Two biased qubits with XX coupling, and one mode with longitudinal coupling

With Pauli matrices X, Y, Z and an untruncated oscillator a, in units of a's quantum,
H = 0.5(X₁ + X₂) + 0.25(Z₁ + Z₂) + 0.5X₁X₂ + a†a + 0.8Z₁(a + a†).
Bound the ground energy E from below, by sums of squares and by constraints on the ground state's moments.

Bounds are rounded outwards (lower ones down, upper ones up). Gaps and percentages come from the printed numbers.

H is real. A Ritz state with up to 10 quanta gives E ≤ −1.47021484, which is S ≈ 0.589 below the uncoupled level at −0.881. Dropping the square A†A with A = 0.8Z₁ + a leaves −0.64 + 0.5(X₁ + X₂) + 0.25(Z₁ + Z₂) + 0.5X₁X₂, so E ≥ −1.5208, a gap of 0.086 S.

Any other squares A†A may be dropped too, if what remains acts on the qubits alone. Letting A combine a, a† and qubit operators of the same symmetry gives −1.4748, closing 91% of that gap. Further terms in A, the best pair first, with the runners-up in brackets:
Z₁a and Z₁a†: −1.47117, 98% closed (in their place, the pair with X₂a would reach about −1.47277 and that with Z₁X₂a −1.47344).
X₁Z₂a and X₁Z₂a†: −1.47039, 99.7% closed (in their place, the pair with iY₁Z₂a would reach about −1.47039 and that with iX₁Y₂a −1.47055).

Allowing every A that is linear in the oscillator is the same as minimizing ⟨H⟩ over moments of degree 2 with all ⟨A†A⟩ ≥ 0, and gives −1.47021489. An eigenstate also has ⟨[H, O]⟩ = 0.
A ground state has ⟨O†[H, O]⟩ ≥ 0 as well, since O cannot lower its energy. One case limits the fourth moment:
O = a²: ⟨1.6Z₁a†²a + 2a†²a²⟩ ≤ 0.

In the table O runs over the products whose commutator fits the degree, and ⟨Oᵢ†[H, Oⱼ]⟩ is a positive matrix. A row keeps the bound from a subset of its constraints if that came out higher.
constraints | moments | lower bound | gap/S | time
degree 2: squares | 51 | −1.47021489 | 8.5e-8 | 10 ms
and [H, O] | 51 | −1.47021486 | 3.4e-8 | 10 ms
and O†[H, O] | 51 | −1.47021486* | 3.4e-8 | 50 ms
degree 4: squares alone | 125 | −1.47021489 | 8.5e-8 | 20 ms
and O†[H, O] for O = a² | 125 | −1.47021488 | 6.8e-8 | 30 ms
and [H, O] | 125 | −1.47021485* | 1.7e-8 | 40 ms
and O†[H, O] | 125 | −1.47021485* | 1.7e-8 | 0.2 s
*Proved, but the solver was too inaccurate to tell whether these constraints give more.
Squares of degree 4 alone gain nothing, as their quartic terms cannot cancel. The solver's residuals are bounded with the ground state's ‖aᵏψ‖ ≤ 0.8ᵏ, which follows from taking those powers for O. Maximizing ⟨H⟩ under the last row's constraints gives E ≤ −1.4702148 with no trial state.

With ⟨H⟩ held below the Ritz bound, the sixth row encloses these moments of the equal mixture of ground states:
moment | first row's optimum (uncertified) | proved
⟨X₁⟩ | −0.088 | [−0.0882, −0.0880]
⟨Z₁⟩ | −0.976 | [−0.9757, −0.9756]
⟨X₂⟩ | −0.792 | [−0.7923, −0.7922]
⟨Z₂⟩ | −0.580 | [−0.5803, −0.5802]
⟨X₁X₂⟩ | −0.028 | [−0.0278, −0.0277]
⟨Z₁a⟩ | −0.776 | [−0.7765, −0.7764]
⟨a²⟩ | 0.621 | [0.6211, 0.6212]
⟨a†a⟩ | 0.615 | [0.6151, 0.6152]